Blume–Emery–Griffiths model on the fcc lattice, with J₁, J₂, J₃, J₄, K₁ and D

The infinite fcc lattice consists of the integer points (x, y, z) with x + y + z even, with metric R² = x² + y² + z². Each site has a spin S = 0 or ±1, and H = Σ J SᵢSⱼ + Σ K Sᵢ²Sⱼ² + Σ D Sᵢ², counting each pair once, with couplings labelled by symmetry class.

class | R² | example | pairs per site
1 | 2 | (0,0,0) to (1,1,0) | 6
2 | 4 | (0,0,0) to (2,0,0) | 3
3 | 6 | (0,0,0) to (2,1,1) | 12
4 | 8 | (0,0,0) to (2,2,0) | 6

Bound the ground-state energy per site, E₀, for (J₁, J₂, J₃, J₄, K₁, D) = (5, −2, 1, −2, 4, −5), (5, 2, −1, −1, 5, −2), (20, 6, −10, −8, −11, −13) and (4, 1, 1, 1, 3, 1).

With spatial averages Q = ⟨S²⟩, C = ⟨SᵢSⱼ⟩ and X = ⟨Sᵢ²Sⱼ²⟩, the energy per site is E = 6J₁C₁ + 3J₂C₂ + 12J₃C₃ + 6J₄C₄ + 6K₁X₁ + DQ. An inequality that holds in every state of a small cluster can be averaged over all the cluster's symmetry images. That makes it a linear constraint on these moments in any configuration, periodic or not. Below, a, b, c, … are the values on a cluster's sites, in order, and brackets give the classes of their pairs. Each step adds a constraint that the last optimum violates, and minimizes E again. The steps were picked from a wider search, with the final certificate known.

For (5, −2, 1, −2, 4, −5), E = −5Q + 30C₁ − 6C₂ + 12C₃ − 12C₄ + 24X₁. Term by term, E ≥ −65 at the moments (Q, C₁, C₂, C₃, C₄, X₁) = (1, −1, 1, −1, 1, 0).
On the pair a (0,0,0), b (1,1,0) [in class 1], ab + a²b² ≥ 0 in all 3² states, so L₁ = C₁ + X₁ ≥ 0. It was −1 at the last optimum; now linear programming gives E ≥ −41 at (1, −1, 1, −1, 1, 1).
On the regular tetrahedron a (0,0,0), b (1,1,0), c (1,0,1), d (0,1,1), add these lines, whose means follow the arrows:
  a² + b² + c² + d² → 4Q
  2(ab + ac + ad + bc + bd + cd) → 12C₁
Over 3⁴ states the least sum is 0, so L₂ = Q + 3C₁ ≥ 0. It was −2; now E ≥ −37 at (1, −1/3, 1, −1, 1, 1/3).
On the rectangle a (0,1,−1), b (0,0,0), c (2,2,0), d (2,1,1) [ab, cd in class 1; ac, bd in 3; ad, bc in 4], the integer N = b+d−a−c has ⟨N⟩ = 0 and ⟨N²⟩ = 4Q − 4C₁ + 4C₃ − 4C₄, so N(N−1) ≥ 0 gives L₃ = Q − C₁ + C₃ − C₄ ≥ 0. It was −2/3; now E ≥ −29 at (1, −1/3, 1, −1, 1/3, 1/3).
On the sites of L₂, add:
  −2(a² + b² + c² + d²) → −8Q
  ab + ac + ad + bc + bd + cd → 6C₁
  a²b² + a²c² + a²d² + b²c² + b²d² + c²d² → 6X₁
Over 3⁴ states the least sum is −4, so L₄ = 2 − 4Q + 3C₁ + 3X₁ ≥ 0. It was −2; now E ≥ −35/2 at (1/2, −1/6, 1, −1, −1/3, 1/6).
On (0,0,0), (2,0,0) [in class 2], (a−b)(a−b−1) ≥ 0 gives L₅ = Q − C₂ ≥ 0. It was −1/2; now E ≥ −29/2 at (1/2, −1/6, 1/2, −1, −1/3, 1/6).
The certificate is E + 29/2 = (9/4)L₁ + 6L₂ + 12L₃ + (29/4)L₄ + 6L₅, in which no term is negative. From above, a search of periodic cells suggests S = −1 at (0,0,0); S = +1 at (1,0,1); otherwise S = 0, with periods (2,0,0), (0,2,0), (0,0,2) (4-site cell). Per cell SᵢSⱼ sums to −4 over 24, 6 over 12, −8 over 48 and 12 over 24 pairs, and the moments are (1/2, −1/6, 1/2, −1/6, 1/2, 1/6), so E₀ = −29/2.
Relative to the ordering energy (a uniformly random configuration’s energy minus this one’s), 22/3 + 29/2 = 131/6, the gap went 231%, 121%, 103%, 66%, 14%, 0, and dropping one constraint reopens it to 1.4% (L₁), 69% (L₂), 73% (L₃), 66% (L₄) or 14% (L₅). The simpler choice of S = −1 where y ≡ 0 mod 2; otherwise S = +1 (2-site cell) has moments (1, −1/3, 1, −1/3, 1, 1), so the certificate's nonzero term is L₁ = 2/3, and it lies (9/4)·(2/3) = 3/2 above the lower bound.

For (5, 2, −1, −1, 5, −2), E = −2Q + 30C₁ + 6C₂ − 12C₃ − 6C₄ + 30X₁. With L₁ to L₅, E ≥ −25 at (1/2, −1/6, −1, 1, 1, 1/6).
On (0,0,0), (2,0,0), (1,2,1) [ab in 2; ac, bc in 3], (a+b−2c)(a+b−2c−1) ≥ 0 gives L₆ = 3Q + C₂ − 4C₃ ≥ 0. It was −7/2; now E ≥ −53/4 at (1/2, −1/6, −1, 1/8, 19/24, 1/6).
On (0,0,0), (2,2,0), (1,0,1) [ac in 1; bc in 3; ab in 4], (a−2b+c)(a−2b+c−1) ≥ 0 gives L₇ = 3Q + C₁ − 2C₃ − 2C₄ ≥ 0. It was −1/2; now E ≥ −49/4 at (1/2, 0, −1, 1/8, 5/8, 0).
On the square a (1,−1,0), b (0,0,0), c (2,0,0), d (1,1,0), add:
  a² + b² + c² + d² → 4Q
  2(ab + ac + bd + cd) → 8C₁
  2(ad + bc) → 4C₂
Over 3⁴ states the least sum is 0, so L₈ = Q + 2C₁ + C₂ ≥ 0. It was −1/2; now E ≥ −10 at (1/2, 0, −1/2, 1/4, 1/2, 0).
On the sites of L₂, add:
  −(a² + b² + c² + d²) → −4Q
  a²b² + a²c² + a²d² + b²c² + b²d² + c²d² → 6X₁
Over 3⁴ states the least sum is −1, so L₉ = 1 − 4Q + 6X₁ ≥ 0. It was −1; now E ≥ −8 at (1/2, −1/6, −1/6, 1/3, 1/3, 1/6).
On the octahedron a (1,0,−1), b (0,1,−1), c (0,0,0), d (2,2,0), e (2,1,1), f (1,2,1) [ab, ac, bc, de, df, ef in 1; ad, ae, bd, bf, ce, cf in 3; af, be, cd in 4], N = a+b+c−d−e−f has ⟨N⟩ = 0 and ⟨N²⟩ = 6Q + 12C₁ − 12C₃ − 6C₄, so N(N−1) ≥ 0 gives L₁₀ = Q + 2C₁ − 2C₃ − C₄ ≥ 0. It was −5/6; now E ≥ −7/2 at (1/4, 0, −1/4, 1/8, 0, 0).
The certificate is E + 7/2 = 6L₁ + 6L₈ + (7/2)L₉ + 6L₁₀ + 3X₁. Take S = −1 at (0,0,0); S = +1 at (0,0,2); otherwise S = 0, with periods (2,2,0), (2,0,2), (0,2,2) (8-site cell). Per cell SᵢSⱼ sums to 0 over 48, −6 over 24, 0 over 96 and 12 over 48 pairs, and the moments are (1/4, 0, −1/4, 0, 1/4, 0), so E₀ = −7/2.
Relative to the ordering energy, 12 + 7/2 = 31/2, the gap went 139%, 63%, 56%, 42%, 29%, 0, and dropping one constraint reopens it to 3.2% (L₁), 29% (L₈), 28% (L₉) or 29% (L₁₀). The simpler choice of S = −1 at (0,0,0); S = +1 at (0,2,0); otherwise S = 0, with periods (1,0,1), (1,2,−1), (−1,2,1) (4-site cell) has moments (1/2, 0, −1/2, 0, 1/2, 1/6), so the certificate's nonzero terms are L₁ = 1/6 and X₁ = 1/6, and it lies 6·(1/6) + 3·(1/6) = 3/2 above the lower bound.

For (20, 6, −10, −8, −11, −13), E = −13Q + 120C₁ + 18C₂ − 120C₃ − 48C₄ − 66X₁. With L₁ to L₁₀, E ≥ −157 at (1, −1/3, −1/3, 2/3, −1, 1).
On a (0,0,0), b (2,0,0), c (0,2,0), d (2,2,0), e (1,1,2), add:
  ab + ac + bd + cd → 4C₂
  −(ae + be + ce + de) → −4C₃
  ad + bc → 2C₄
Over 3⁵ states the least sum is −2, so L₁₁ = 1 + 2C₂ − 2C₃ + C₄ ≥ 0. It was −2; now E ≥ −145 at (1, −1/3, −1/3, 1/6, 0, 1).
The certificate is E + 145 = 6L₈ + 54L₁₀ + 6L₁₁ + 73(1 − Q) + 66(1 − X₁). Take S = −1 where x + y − z ≡ 0 mod 4; otherwise S = +1 (2-site cell). Per cell SᵢSⱼ sums to 0 over 12, −6 over 6, 0 over 24 and 12 over 12 pairs, and the moments are (1, 0, −1, 0, 1, 1), so E₀ = −145.
Relative to the ordering energy, −38 + 145 = 107, the gap went 11%, 0, and dropping one constraint reopens it to 3.7% (L₈), 86% (L₁₀) or 11% (L₁₁). The simpler choice of S = −1 everywhere has moments (1, 1, 1, 1, 1, 1), so the certificate's nonzero terms are L₈ = 4 and L₁₁ = 2, and it lies 6·4 + 6·2 = 36 above the lower bound.

For (4, 1, 1, 1, 3, 1), E = Q + 24C₁ + 3C₂ + 12C₃ + 6C₄ + 18X₁. With L₁ to L₁₁, E ≥ −19 at (1/2, −1/6, −1/6, −1, −1, 1/6).
On a (0,0,0), b (1,1,0), c (2,2,0), d (1,0,1), e (0,1,1), f (2,1,1), g (1,2,1), k (2,0,2), l (1,1,2), m (0,2,2), add:
  8(a² + c² + k² + m²) + 4(b² + d² + e² + f² + g² + l²) → 56Q
  12(ab + ad + ae + bc + cf + cg + dk + em + fk + gm + kl + lm) + 9(bd + be + bf + bg + de + df + dl + eg + el + fg + fl + gl) → 252C₁
  8(bl + dg + ef) → 24C₂
  12(af + ag + al + bk + bm + cd + ce + cl + dm + ek + fm + gk) → 144C₃
  16(ac + ak + am + ck + cm + km) → 96C₄
  b²d² + b²e² + b²f² + b²g² + d²e² + d²f² + d²l² + e²g² + e²l² + f²g² + f²l² + g²l² → 12X₁
Over 3¹⁰ states the least sum is 0, so L₁₂ = 14Q + 63C₁ + 6C₂ + 36C₃ + 24C₄ + 3X₁ ≥ 0. It was −64; now E ≥ −7/5 at (1/4, 0, −1/4, −2/15, 7/60, 0).
On a (1,0,−1), b (0,1,−1), c (2,1,−1), d (0,0,0), e (2,0,0), f (0,2,0), g (2,2,0), k (1,0,1), l (0,1,1), m (2,1,1), o (1,2,1), add:
  a² + b² + c² + d² + e² + f² + g² + l² + m² + o² → 10Q
  2(ab + ac + ad + ae + bd + bf + ce + cg + dl + em + fl + fo + gm + go + lo + mo) + dk + ek + kl + km → 36C₁
  2(bc + bl + cm + de + df + eg + fg + lm) + ak + ko → 18C₂
  2(af + ag + al + am + be + bg + bo + cd + cf + co + dm + do + el + eo + fm + gl) + bk + ck + fk + gk → 36C₃
  2(ao + bm + cl + dg + ef) → 10C₄
Over 3¹¹ states the least sum is 0, so L₁₃ = 5Q + 18C₁ + 9C₂ + 18C₃ + 5C₄ ≥ 0. It was −169/60; now E ≥ −60/67 at (1/4, 0, 137/804, −47/268, 5/67, 0).
On a cluster of 10 sites, optimized weights (not listed), checked on all 3¹⁰ states, give L₁₄ = 6 − 10Q + 87C₁ + 6C₂ + 54C₃ + 24C₄ + 81X₁ ≥ 0. It was −423/134; now E ≥ −45/62 at (1/4, 0, −25/372, 0, −4/31, 0).
On the sites of L₁₂, add:
  2(a² + c² + k² + m²) → 8Q
  ab + ad + ae + bc + bd + be + bf + bg + cf + cg + de + df + dk + dl + eg + el + em + fg + fk + fl + gl + gm + kl + lm → 24C₁
  2(af + ag + al + bk + bm + cd + ce + cl + dm + ek + fm + gk) → 24C₃
  4(ac + ak + am + ck + cm + km) → 24C₄
  a²b² + a²d² + a²e² + b²c² + b²d² + b²e² + b²f² + b²g² + c²f² + c²g² + d²e² + d²f² + d²k² + d²l² + e²g² + e²l² + e²m² + f²g² + f²k² + f²l² + g²l² + g²m² + k²l² + l²m² → 24X₁
Over 3¹⁰ states the least sum is 0, so L₁₅ = Q + 3C₁ + 3C₃ + 3C₄ + 3X₁ ≥ 0. It was −17/124; now E ≥ −86/137 at (77/274, −17/822, −9/274, −17/822, −10/137, 17/822).
The certificate is E + 86/137 = (2385/274)L₁ + (26/137)L₉ + (9/274)L₁₂ + (36/137)L₁₃ + (10/137)L₁₄ + (98/137)L₁₅. Take S = −1 at (0,0,0); S = +1 at (0,0,2); otherwise S = 0, with periods (0,2,0), (2,0,2), (2,0,−2) (8-site cell). Per cell SᵢSⱼ sums to 0 over 48, −2 over 24, 0 over 96 and −4 over 48 pairs, and the moments are (1/4, 0, −1/12, 0, −1/12, 0), so −86/137 ≤ E₀ ≤ −1/2. The gap, (9/274)·1 + (36/137)·(1/12) + (10/137)·1 = 35/274, comes from L₁₂ = 1, L₁₃ = 1/12 and L₁₄ = 1. The search did not close it.
Relative to the ordering energy, 26/3 + 1/2 = 55/6, the gap went 202%, 9.8%, 4.3%, 2.5%, 1.4%, and dropping one constraint widens it to 6.4% (L₁), 2.4% (L₉), 3.4% (L₁₂), 5.5% (L₁₃), 3.8% (L₁₄) or 2.5% (L₁₅). The simpler choice of S = 0 everywhere has moments (0, 0, 0, 0, 0, 0), so the certificate's nonzero terms are L₉ = 1 and L₁₄ = 6, and it lies (26/137)·1 + (10/137)·6 = 86/137 above the lower bound.

The searches whose results were kept took 2 s.